Contact wells on a network of wires

(a) A network has the vertices A, B, C, wires of lengths AB = 1, BC = 2 and AC = 1, and one infinite lead at A, one infinite lead at B and one infinite lead at C. A continuous ψ on it has the energy ∫ψ′² − Σgᵢψ(i)², with g = (2, −1/2, 2) at the vertices. Enclose the lowest energy E₀.
(b) As in (a), with g = (2, −2, 2).

Bounds are rounded outwards (lower ones down, upper ones up). Gaps and percentages come from the rounded numbers as printed.

(a) At fixed values v on the wells, the least ∫(ψ′² + κ²ψ²) is κv·Mv. A stretch of length L adds coth κL to M's diagonal at both ends and −1/sinh κL between them, and a half-line adds 1. So E₀ ≥ −κ² exactly when κM − diag g ≥ 0, and as no off-diagonal entry is positive it is enough that κ(Mv)ᵢ ≥ gᵢvᵢ for one positive v. Rational e^κ makes M rational.

κ = ln 3 gives (coth, 1/sinh) = (5/4, 3/4) for L = 1 and (41/40, 9/40) for L = 2. With v = (1, 1, 1),
  2 ln 3 ≥ 2, as (Mv)₁ = 7/2 − 3/4 − 3/4 = 2
  (23/10) ln 3 ≥ −1/2, as (Mv)₂ = −3/4 + 131/40 − 9/40 = 23/10
  (23/10) ln 3 ≥ 2, as (Mv)₃ = −3/4 − 9/40 + 131/40 = 23/10
so E₀ ≥ −ln²3 > −1.207.

κ = ln(7/3) gives (coth, 1/sinh) = (29/20, 21/20) for L = 1 and (1241/1160, 441/1160) for L = 2. With v = (11, 4, 12),
  (261/10) ln(7/3) ≥ 22, as (Mv)₁ = 429/10 − 21/5 − 63/5 = 261/10
  −(1179/580) ln(7/3) ≥ −2, as (Mv)₂ = −231/20 + 4083/290 − 1323/290 = −1179/580
  (16917/580) ln(7/3) ≥ 24, as (Mv)₃ = −231/20 − 441/290 + 12249/290 = 16917/580
so E₀ ≥ −ln²(7/3) > −0.718.

κ = ln(9/4) gives (coth, 1/sinh) = (97/65, 72/65) for L = 1 and (6817/6305, 2592/6305) for L = 2. Then v = (2, 1, 2) has Mv = (302/65, 3379/6305, 28502/6305), and κv·Mv = (604/65 + 3379/6305 + 57004/6305) ln(9/4) < 8 − 1/2 + 8 = Σgv². So E₀ ≤ −ln²(9/4) < −0.657.

So −0.718 ≤ E₀ ≤ −0.657, a gap of 8.8% of |E₀|. Numerically (uncertified) E₀ ≈ −0.6930. On the same scale the lower bounds −1.207 and −0.718 miss it by 74% and 3.6%, and the upper by 5.2%.

(b) κ = ln 3 gives (coth, 1/sinh) = (5/4, 3/4) for L = 1 and (41/40, 9/40) for L = 2. With v = (1, 1, 1),
  2 ln 3 ≥ 2, as (Mv)₁ = 7/2 − 3/4 − 3/4 = 2
  (23/10) ln 3 ≥ −2, as (Mv)₂ = −3/4 + 131/40 − 9/40 = 23/10
  (23/10) ln 3 ≥ 2, as (Mv)₃ = −3/4 − 9/40 + 131/40 = 23/10
so E₀ ≥ −ln²3 > −1.2070.

κ = ln(9/4) gives (coth, 1/sinh) = (97/65, 72/65) for L = 1 and (6817/6305, 2592/6305) for L = 2. With v = (19, 5, 21),
  (3049/65) ln(9/4) ≥ 38, as (Mv)₁ = 4921/65 − 72/13 − 1512/65 = 3049/65
  −(74473/6305) ln(9/4) ≥ −10, as (Mv)₂ = −1368/65 + 22531/1261 − 54432/6305 = −74473/6305
  (65499/1261) ln(9/4) ≥ 42, as (Mv)₃ = −1368/65 − 2592/1261 + 473151/6305 = 65499/1261
so E₀ ≥ −ln²(9/4) > −0.6577.

κ = ln(11/5) gives (coth, 1/sinh) = (73/48, 55/48) for L = 1 and (7633/7008, 3025/7008) for L = 2. Then v = (3, 1, 3) has Mv = (181/24, −1311/1168, 24391/3504), and κv·Mv = (181/8 − 1311/1168 + 24391/1168) ln(11/5) < 18 − 2 + 18 = Σgv². So E₀ ≤ −ln²(11/5) < −0.6216.

So −0.6577 ≤ E₀ ≤ −0.6216, a gap of 5.5% of |E₀|. Numerically (uncertified) E₀ ≈ −0.65344. On the same scale the lower bounds −1.2070 and −0.6577 miss it by 85% and 0.65%, and the upper by 4.9%.